Quantum Max Cut on a polyhedron of 12 triangles and 3 quadrilaterals

On 11 qubits, hᵢⱼ = (1 − SWAPᵢⱼ)/2 projects on a singlet. Bound the top eigenvalue λ of Σ hᵢⱼ over the 24 edges 1–2, 1–5, 1–10, 2–3, 2–4, 2–8, 3–4, 3–7, 3–8, 4–5, 4–6, 4–7, 5–6, 5–11, 6–7, 6–11, 7–8, 7–9, 7–11, 8–9, 8–10, 9–10, 9–11, 10–11.

Bounds are rounded outwards (lower ones down, upper ones up). Percentages come from the printed bounds, and the share of λ that the matching achieves is rounded down.

Any state's score bounds λ from below. A maximum cut, {1,3,4,6,8,9,11} | {2,5,7,10}, misses 3–4, 3–8, 4–6, 6–11, 8–9, 9–11, and scores 18/2 as a product state. Singlets on the matching 1–2, 3–8, 4–6, 5–11, 7–9 leave 1/4 on the other edges, and score 5 + 19/4 = 9.75.

From above, a star of d edges has Σh ≤ (d+1)/2, so the positive parts of 2⟨h⟩ − 1 form a fractional matching. Its dual, yᵢ + yⱼ ≥ 1 with y = 1/2 on every vertex, gives λ ≤ (24 + 5.5)/2 = 14.75.

Squares of Hermitian operators are nonnegative, and expand by h² = h and {hᵢⱼ, hᵢₖ} = (hᵢⱼ + hᵢₖ − hⱼₖ)/2. Images are under the 6 symmetries generated by (4 8)(5 10)(6 9) and (2 5)(3 6)(8 11).
  (2 − (h₁,₂ + h₁,₅ + h₁,₁₀))² = 4 − 2(h₁,₂ + h₁,₅ + h₁,₁₀) − 0.5(h₂,₅ + h₂,₁₀ + h₅,₁₀), weight 102
  (6 − 2h₁,₂ − 3(h₂,₃ + h₂,₄ + h₂,₈))² = 36 − 11h₁,₂ − 15(h₂,₃ + h₂,₄ + h₂,₈) − 3(h₁,₃ + h₁,₄ + h₁,₈) − 4.5(h₃,₄ + h₃,₈ + h₄,₈), weight 6, 3 images
  (9 − 3(h₂,₄ + h₄,₅ + h₄,₇) − 4(h₃,₄ + h₄,₆))² = 81 − 24(h₂,₄ + h₄,₅ + h₄,₇) − 30(h₃,₄ + h₄,₆) − 6(h₂,₃ + h₂,₆ + h₃,₅ + h₃,₇ + h₅,₆ + h₆,₇) − 4.5(h₂,₅ + h₂,₇ + h₅,₇) − 8h₃,₆, weight 5, 3 images
  (8 − 3(h₃,₇ + h₆,₇ + h₇,₉) − 2(h₄,₇ + h₇,₈ + h₇,₁₁))² ≤ 64 − 21(h₃,₇ + h₆,₇ + h₇,₉) − 15(h₄,₇ + h₇,₈ + h₇,₁₁) − 3(h₃,₄ + h₃,₈ + h₄,₆ + h₆,₁₁ + h₈,₉ + h₉,₁₁) (non-edges dropped), weight 10
  (3 − 2(h₂,₃ + h₂,₄ + h₃,₄))² = 9 − 6(h₂,₃ + h₂,₄ + h₃,₄), weight 10, 6 images
The weighted sum is ≥ 0, with constant 102×4 + 3×6×36 + 3×5×81 + 10×64 + 6×10×9 = 3451. Dropping non-edges, each coefficient of −h should reach 270:
  1–2, 1–5, 1–10: 102×2 + 6×11 = 270
  2–3, 5–6, 9–10: 6×15 + 2×5×6 + 2×10×6 = 270
  2–4, 2–8, 4–5, 5–11, 8–10, 10–11: 6×15 + 5×24 + 10×6 = 270
  3–4, 3–8, 4–6, 6–11, 8–9, 9–11: 6×4.5 + 5×30 + 10×3 + 10×6 = 267, short by 3 each
  3–7, 6–7, 7–9: 2×5×6 + 10×21 = 270
  4–7, 7–8, 7–11: 5×24 + 10×15 = 270
Since h ≤ 1, λ ≤ (3451 + 18)/270 < 12.8482.

Diagonalization certifies 11.78055 ≤ λ ≤ 11.78056. Measured from the lower end, the stars are 25% off and these squares 9.1%. At level k of a hierarchy, a semidefinite program finds the best sum of squares of degree-k polynomials in Paulis or swaps:
  Pauli level 1 (16 moments): λ ≤ 16.6636, 41% off
  swap level 1 (208 moments): λ ≤ 12.0897, 2.6% off
  Pauli level 2 (208 moments, 0.2 s): λ ≤ 11.9449, 1.4% off
  swap level 1 plus products of two edges (1281 moments, 5 s): λ ≤ 11.78056, <0.001% off

Uncertified ⟨h⟩ at swap level 1 (in brackets, the top eigenstate), for one edge of each symmetry class: 0.65 (0.65) on 1–2, 0.39 (0.23) on 2–3, 0.57 (0.60) on 2–4, 0.48 (0.48) on 3–4, 0.55 (0.56) on 3–7, 0.36 (0.32) on 4–7. The relaxation puts 17.729 on the 55 pairs within {1…11}, where a total spin ≥ 1/2 allows (11 − 1)(11 + 3)/8 = 17.5. That constraint alone gives 12.0423, closing 15% of the gap.

Total spin 11/2 scores 0. For each lower total spin S, the top eigenvalue, and its bound from swap level 1 with ⟨hS²⟩ = S(S+1)⟨h⟩ imposed:
  S = 9/2, irrep [10,1], dimension 11 − 1 = 10: x/2 ≈ 3.933, where x⁴ − 22x³ + 173x² − 566x + 627 = 0; bound 3.936
  S = 7/2, irrep [9,2], dimension 55 − 11 = 44: 7.081; bound 7.212
  S = 5/2, irrep [8,3], dimension 165 − 55 = 110: 9.474; bound 9.673
  S = 3/2, irrep [7,4], dimension 330 − 165 = 165: 11.059; bound 11.287
  S = 1/2, irrep [6,5], dimension 462 − 330 = 132: 11.781; bound 12.043
Only S = 1/2 has a bound reaching λ.

By the printed squares alone, the matching achieves 9.75/12.8482 ≥ 75.8% of λ.